A four-state model of the dipole moment μ_z of triplet TiC, bounded by hand

TiC has a bond of 1.66 Å, with z pointing from Ti to C. Take the Coulomb Hamiltonian Ĥ of 6 electrons (22 more are frozen) in 9 orbitals: 3π⁴ 8σ¹ 9σ¹ of Hartree–Fock (ROHF) in def2-TZVP, and the 5 virtual combinations closest to the MINAO space. A is the dipole moment μ_z, Σqz over all charges q, about the centre of nuclear charge (in D).

Keep only the ROHF determinant Φ and the normalized parts 3π² → 4π² of ĤΦ, 3π → 4π of AΦ and 3π 8σ → 4π 10σ of ĤΦ. In that order, rounding defines a finite model. With rows separated by semicolons, the energy above Φ's, in 0.01 Eh, is
H = [0, 29, 0, 23; 29, 95, 12, 27; 0, 12, 58, 5; 23, 27, 5, 88],
and A = −3.502 + 0.1B, with
B = [0, 0, 74, 0; 0, 35, 90, 0; 74, 90, 17, 46; 0, 0, 46, 36].
Enclose ⟨B⟩ in the lowest eigenvector ψ of H, whose eigenvalue is E₀. Bounds are rounded outwards.

The bounds on s² and 2sΔ, and the second proof's energy U, are rounded up before they are used. Widths and the percentage come from the printed numbers.

Without its first row and column, H has Gershgorin discs that start at 95 − 12 − 27 = 56, 58 − 12 − 5 = 41 and 88 − 27 − 5 = 56. By interlacing, its second eigenvalue is at least β = 41. The discs of B give −193 ≤ B ≤ 227. A trial vector with mean energy U and variance σ² is within an angle of ψ whose sine s obeys s² ≤ σ²/(σ² + (β − U)²). If B has mean b and variance Δ² in it, splitting ψ along and across it gives b − 2sΔ − s²(b + 193) ≤ ⟨B⟩ ≤ b + 2sΔ + s²(227 − b).

Φ itself has U = b = 0, σ² = 29² + 23² = 1370 and Δ² = 74² = 5476. So s² ≤ 1370/(1370 + 41²) ≈ 0.450, 2sΔ ≤ 99.3, and ⟨B⟩ lies in [−187, 202].

First-order perturbation theory gives (1, −29/95, 0/58, −23/88), and 20 times that rounds to v = (20, −6, 0, −5). Then v·v = 461, Hv = (−289, −125, −97, −142) and Bv = (0, −210, 710, −180), so U = −4320/461 ≈ −9.3709, σ² = 128719/461 − U² ≈ 191.40, b = 2160/461 ≈ 4.685 and Δ² = 580600/461 − b² ≈ 1237. So s² ≤ 191.40/(191.40 + 50.371²) ≈ 0.0702, 2sΔ ≤ 18.7, and ⟨B⟩ lies in [−28, 39].

Correcting each entry but the first by its residual over H_ii − U gives (20, −6 + 181.2/104.4, 97/67.4, −5 + 188.9/97.4), and 5 times that rounds to v = (100, −21, 7, −15). Then v·v = 10715, Hv = (−954, 584, 79, 448) and Bv = (518, −105, 4939, −218), so U = −113831/10715 ≈ −10.6235, σ² = 1458117/10715 − U² ≈ 23.223, b = 91848/10715 ≈ 8.572 and Δ² = 24720594/10715 − b² ≈ 2234. So s² ≤ 23.223/(23.223 + 51.624²) ≈ 0.00864, 2sΔ ≤ 8.79, and ⟨B⟩ lies in [−2, 20].

A second proof needs no gap. If H + λB − L is positive, its mean in ψ gives λ⟨B⟩ ≥ L − E₀ ≥ L − U, with U = −10.623 from the last v. Each L is just under the lowest eigenvalue of H + λB, found numerically, at the best of 12 round λ of each sign. For λ = 0.1 and L = −10.366 that matrix is [10.366, 29, 7.4, 23; 29, 108.866, 21, 27; 7.4, 21, 70.066, 9.6; 23, 27, 9.6, 101.966]. Eliminating from the last row up, exactly but shown rounded, leaves [5.178, 22.9097, 5.2346; 22.9097, 101.7166, 18.458; 5.2346, 18.458, 69.1622], then [4.7818, 21.5127; 21.5127, 96.7905], and finally 4.7818 − 21.5127²/96.7905 ≈ 0.0004. All pivots are positive, so ⟨B⟩ ≥ (−10.366 + 10.623)/0.1 = 2.57.

For λ = −0.1 and L = −11.793 that matrix is [11.793, 29, −7.4, 23; 29, 103.293, 3, 27; −7.4, 3, 68.093, 0.4; 23, 27, 0.4, 96.193]. Eliminating from the last row up, exactly but shown rounded, leaves [6.2936, 22.5442, −7.4956; 22.5442, 95.7145, 2.8877; −7.4956, 2.8877, 68.0913], then [5.4685, 22.8621; 22.8621, 95.592], and finally 5.4685 − 22.8621²/95.592 ≈ 0.0007. All pivots are positive, so ⟨B⟩ ≤ (−11.793 + 10.623)/(−0.1) = 11.7.

The second proof's interval is 2.4 times narrower than the first proof's best. Together they put ⟨B⟩ in [2.57, 11.7], and this model's ⟨A⟩ in [−3.245, −2.332] D. Diagonalization (uncertified) gives E₀ = −10.791, a second eigenvalue of 54.7 against β = 41, and ⟨B⟩ = 7.238, of whose size the width is 126%. With all ³A₁ states of these orbitals, ⟨A⟩ would be −2.80; the bounds cover neither the truncation nor the rounding.